Error bounds on the quadrupole moment Θ_xx of phenylborane

Phenylborane, C₆H₇B, is the planar ring C(BH₂)–CH–CH–CH–CH–CH, numbered 1 to 6 in that order, with B7 on C1. The ring atoms lie on a circle in the yz plane, with z pointing from its centre to C1 and numbers increasing from +z towards +y, and outside bonds are radial (120° angles within substituents). Its bonds, and their symmetric copies, are C1–C2 = 1.41, C2–C3 = 1.40, C3–C4 = 1.40, C1–B7 = 1.54, B–H = 1.19 and C–H = 1.09 Å. Ĥ is the Coulomb Hamiltonian of 6 π electrons (42 more are frozen) in 7 orbitals: π₁² π₂² π₃² of Hartree–Fock (RHF) in cc-pVDZ, and the 4 virtual π combinations closest to the STO-3G space. Its rounded integrals define a finite-basis problem, not the continuum one. Energies are in mEh, with totals counted from E(RHF) = −255.979 Eh. The Fock levels are π₁ −502, π₂ −344 (34% on C1), π₃ −338 (26% each on C3 and C5), π₄ 153 (48% on B7), π₅ 237 (26% each on C2 and C6), π₆ 311 (39% on B7) and π₇ 476 (24% on C1). Percentages are uncertified weights of orbitals on atoms and, below, of vectors in excitations i → a of the RHF determinant (only the largest are listed).

ψ is the lowest of 260 ¹A₁ states (in C₂v), and A is the quadrupole moment Θ_xx, ½Σq(3x² − r²) over all charges q, about the centre of nuclear charge (in ea₀²). Operators are projected on these states. Atomic orbitals are the valence STO-3G functions, projected on the active orbitals and Löwdin-orthogonalized. Enclose ⟨A⟩ in ψ from the means E, a and standard deviations σ, Δ of Ĥ, A in trial states φ: configuration interaction truncated by excitation rank. A sharp floor under the second level may be used. Bounds are rounded outwards. Widths are taken from the printed bounds; other table entries, intermediate steps and diagnostics use unrounded values.

As an exception, ratios quoted in the text come from the printed numbers. Bounds on sin θ are rounded up, and the worst-case cos θ down.

The one-electron matrix of A has the rounded eigenvalues 0.23, 1.62, 1.82, 3.38, 3.81, 4.98, 10.26, and the nuclei and frozen electrons add −16.41. Filling the unrounded ones from either end with 3 pairs gives A₋ = −9.1 ≤ A ≤ A₊ = 21.7. Shell by shell, RHF gives −16.411 (nuclei and frozen electrons) + 2×1.653 (π₁) + 2×2.407 (π₂) + 2×2.255 (π₃) ≈ −3.78. The determinant's Δ² = 2×1.65² (π₂ → π₆) + 2×0.996² (π₃ → π₅) + 2×0.722² (π₁ → π₄) + 2×0.613² (π₁ → π₆) + 2×0.570² (π₂ → π₇) + 2×0.357² (π₂ → π₄) + … ≈ 3.21², and its σ² = 224² is 13% π₃² → π₅², 11% π₂ π₃ → π₄ π₅ and 11% π₁ π₃ → π₅ π₇. The second ¹A₁ level (82% π₂ → π₄), rounded down, is β = 248. A verified Cholesky factorization of Ĥ − β plus a rank-one term proves that only ψ lies below it (this step needs the whole matrix, and is not timed below).

Write ψ = φ cos θ + χ sin θ, with χ ⊥ φ. Any admixture of levels above β adds to the spread of φ's energy, so (Temple, Eckart) tan θ ≤ σ/(β − E), which for CISD is 72.00/(248 + 61.1): at worst, sin θ = 0.2269 and cos θ = 0.9739. If B ⪰ 0 has mean b in φ, Cauchy–Schwarz gives ⟨B⟩ ≥ ⟨ψ|B|φ⟩²/b ≥ (b cos θ − Δ sin θ)²/b for a positive bracket (Weinhold). Here a = −3.61 and Δ = 3.040. For B = A + 9.1 the bracket is 5.49×0.9739 − 3.040×0.2269 = 4.66, so ⟨A⟩ ≥ −9.1 + 4.66²/5.49 ≈ −5.2. For B = 21.7 − A the bracket is 25.31×0.9739 − 3.040×0.2269 = 23.96, so ⟨A⟩ ≤ 21.7 − 23.96²/25.31 ≈ −0.9.

The same steps for each trial state, with the milliseconds taken to find it, give:
φ | dimension | ms | E | σ | a | Δ | sin θ ≤ | lower | upper
RHF | 1 | <0.1 | 0.0 | 224 | −3.78 | 3.21 | 0.671 | −8.5 | 10.7
CISD | 51 | 0.2 | −61.1 | 72.0 | −3.61 | 3.04 | 0.227 | −5.2 | −0.9
CISDT | 134 | 0.6 | −62.0 | 65.0 | −3.60 | 3.03 | 0.206 | −5.0 | −1.3
CISDTQ | 222 | 1 | −64.9 | 8.72 | −3.58 | 3.02 | 0.0279 | −3.75 | −3.39
CISDTQ5 | 253 | 2 | −64.9 | 8.24 | −3.58 | 3.02 | 0.0264 | −3.74 | −3.40

The RHF value, −3.782, is first excluded by CISDTQ, and CISDTQ5 proves that correlation in this space raises ⟨A⟩ by 0.04 to 0.39 ea₀². ⟨A⟩ is negative, as CISD is the first to prove. The width at CISDTQ5 is 167% of 0.204, the distance from RHF's −3.782 to the uncertified true −3.578.

Diagonalization (uncertified) gives E₀ = −64.92 and ⟨A⟩ = −3.578, and locates the slack. For some of the trial states, the table compares the bound on sin θ that an exact E₀ would allow with the true value, and then shows what the error χ is made of and how much it changes ⟨A⟩:
φ | E − E₀ | Eckart's √((E − E₀)/(β − E₀)) | true sin θ | χ | cosine of χ and (A − a)φ | linear term, sin 2θ ⟨χ, Aφ⟩ | ⟨A⟩ − a
CISD | 3.8 | 0.12 | 0.057 | 62% quadruples | 0.054 | 0.019 | 0.033
CISDT | 2.9 | 0.097 | 0.048 | 90% quadruples | 0.057 | 0.016 | 0.027
CISDTQ | 0.031 | 0.010 | 0.0036 | 83% 6-fold excitations | 0.0086 | 0.00019 | 0.00030
CISDTQ5 | 0.027 | 0.0094 | 0.0033 | 98% 6-fold excitations | 0.017 | 0.00035 | 0.00044

At CISDT, the bound on sin θ is 4.3 times the truth: it allows for an error only 313 above E₀, while the root-mean-square excitation is 1360. For CISDT, (A − a)φ is 86% singles and χ mainly quadruples, and taking the two as parallel overstates the linear term 18-fold.

With CISDTQ5's sin θ ≤ 0.0264, other observables are bounded too:
observable | range | RHF | a | Δ | lower | upper
dipole moment μ_z, Σqz over all charges q, about the centre of nuclear charge (in D) | [−48.5, 27.2] | −1.43 | −1.33 | 6.25 | −1.69 | −0.97
π population of C4, the number of electrons in its atomic orbital | [0, 2] | 0.949 | 0.964 | 0.605 | 0.931 | 0.997